Which solvable potential comes closest to a sum of two powers?

In the continuum in three dimensions, H = −∇² + V(r) (ħ = 1, mass ½), with V(r) = r + 0.2√r. With n radial nodes, bound the levels (n = 1, ℓ = 0), (n = 0, ℓ = 2), (n = 1, ℓ = 1) and (n = 2, ℓ = 0) by pointwise comparison with solvable potentials. Errors, in brackets, are relative to the kinetic energy.

Bounds are rounded outwards (lower ones down, upper ones up). Errors and the gap come from the printed numbers.

Let U be V plus the centrifugal term. If U − W ≥ c everywhere, min–max puts each level above c plus W's level, and U − W ≤ c puts it below. Each c is proved in interval arithmetic, for rounded parameters. Only some of the forms tried are listed. On each side the last is the best, leaving aside any that barely improves on a simpler one. Errors are measured from the middle of the node count's interval.

For n = 1, ℓ = 0, U = r + 0.2√r, and a validated node count gives 4.4053 < E < 4.4054, with a kinetic energy near 1.42.
- The Pöschl–Teller form, W = α²s(s − 1)/sinh²(αr) − α²b(b + 1) sech²(αr), has the level −α²(b − s − 2n)² if b > s + 2n. With α = 0.28, s = 0.94 and b = 7.89: W = −0.00442176/sinh²(0.28r) − 5.49914064 sech²(0.28r) and U − W ≥ 6.2536, tightest at r ≈ 0.55 and 3.3. Adding −(0.28·4.95)² ≈ −1.9210 gives E ≥ 4.332 (5.2%).
- The oscillator form, W = s(s − 1)/r² + b²r², has the level b(4n + 2s + 1). With s = 1 and b = 0.433: W = 0.187489r² and U − W ≤ 1.665, tightest at r ≈ 2.8. Adding 0.433·7 ≈ 3.031 gives E ≤ 4.70 (21%).
- The trigonometric Rosen–Morse form, W = s(s − 1)α²/sin²(αr) − bα cot(αr), has the level −b²/(2n + 2s)² + α²(n + s)² inside a wall at π/α. With α = 0.53, s = 1.59 and b = 3.11: W = 0.26351229/sin²(0.53r) − 1.6483 cot(0.53r) and U − W ≤ 3.107, tightest at r ≈ 0.69 and 3.5. Adding 1.3727² − (3.11/5.18)² ≈ 1.524 gives E ≤ 4.64 (17%).
- From above, the search found no gain from moving s away from 1 in the oscillator form.
The gap is 22%. This is how far the two best curves lie from U:
r | 0.4 | 0.95 | 2.9 | 3.8 | 4.8
probability inside r | 2% | 15% | 50% | 85% | 98%
Pöschl–Teller, below | 0.055 | 0.080 | 0.018 | 0.030 | 0.298
trigonometric Rosen–Morse, above | 0.874 | 0.102 | 0.074 | 0.022 | 1.123

For n = 0, ℓ = 2, U = r + 0.2√r + 6/r², and a validated node count gives 4.5795 < E < 4.5796, with a kinetic energy near 1.47.
- The Coulomb form, W = s(s − 1)/r² − b/r, has the level −b²/(2n + 2s)². With s = 3 and b = 6.96: W = 6/r² − 6.96/r and U − W ≥ 5.598, tightest at r ≈ 2.6. Adding −(6.96/6)² ≈ −1.346 gives E ≥ 4.25 (22%).
- Pöschl–Teller, with α = 0.2, s = 2.83 and b = 12.3: W = 0.207156/sinh²(0.2r) − 6.5436 sech²(0.2r) and U − W ≥ 8.1527, tightest at r ≈ 1.8. Adding −(0.2·9.47)² ≈ −3.5872 gives E ≥ 4.565 (0.99%).
- Oscillator, with s = 3 and b = 0.431: W = 6/r² + 0.185761r² and U − W ≤ 1.679, tightest at r ≈ 2.9. Adding 0.431·7 ≈ 3.017 gives E ≤ 4.70 (8.2%).
- Trigonometric Rosen–Morse, with α = 0.38, s = 3.78 and b = 7.07: W = 1.51741296/sin²(0.38r) − 2.6866 cot(0.38r) and U − W ≤ 3.4153, tightest at r ≈ 1.8 and 3.4. Adding 1.4364² − (7.07/7.56)² ≈ 1.1887 gives E ≤ 4.604 (1.7%).

For n = 1, ℓ = 1, U = r + 0.2√r + 2/r², and a validated node count gives 5.2342 < E < 5.2343, with a kinetic energy near 1.69.
- Coulomb, with s = 2 and b = 6.96: W = 2/r² − 6.96/r and U − W ≥ 5.598, tightest at r ≈ 2.6. Adding −(6.96/6)² ≈ −1.346 gives E ≥ 4.25 (58%).
- Pöschl–Teller, with α = 0.2, s = 1.86 and b = 12.8: W = 0.063984/sinh²(0.2r) − 7.0656 sech²(0.2r) and U − W ≥ 8.3919, tightest at r ≈ 1.2 and 4.1. Adding −(0.2·8.94)² ≈ −3.19694 gives E ≥ 5.194 (2.4%).
- Oscillator, with s = 2 and b = 0.395: W = 2/r² + 0.156025r² and U − W ≤ 1.966, tightest at r ≈ 3.4. Adding 0.395·9 ≈ 3.555 gives E ≤ 5.53 (18%).
- Trigonometric Rosen–Morse, with α = 0.39, s = 2.81 and b = 6.19: W = 0.77359581/sin²(0.39r) − 2.4141 cot(0.39r) and U − W ≤ 3.7839, tightest at r ≈ 1.2 and 4.2. Adding 1.4859² − (6.19/7.62)² ≈ 1.5480 gives E ≤ 5.332 (5.8%).

For n = 2, ℓ = 0, U = r + 0.2√r, and a validated node count gives 5.888 < E < 5.889, with a kinetic energy near 1.90.
- Pöschl–Teller, with α = 0.21, s = 0.93 and b = 12.6: W = −0.00287091/sinh²(0.21r) − 7.556976 sech²(0.21r) and U − W ≥ 8.369, tightest at r ≈ 0.55 and 4.6. Adding −(0.21·7.67)² ≈ −2.594 gives E ≥ 5.77 (6.2%).
- Oscillator, with s = 1 and b = 0.37: W = 0.1369r² and U − W ≤ 2.214, tightest at r ≈ 3.8. Adding 0.37·11 ≈ 4.070 gives E ≤ 6.29 (21%).
- Trigonometric Rosen–Morse, with α = 0.41, s = 1.88 and b = 4.8: W = 0.27810464/sin²(0.41r) − 1.968 cot(0.41r) and U − W ≤ 4.086, tightest at r ≈ 0.77 and 4.8. Adding 1.5908² − (4.8/7.76)² ≈ 2.148 gives E ≤ 6.24 (19%).

By these comparisons, the step from (n = 1, ℓ = 0) up to (n = 0, ℓ = 2) is between −0.08 and 0.28, which leaves their order open.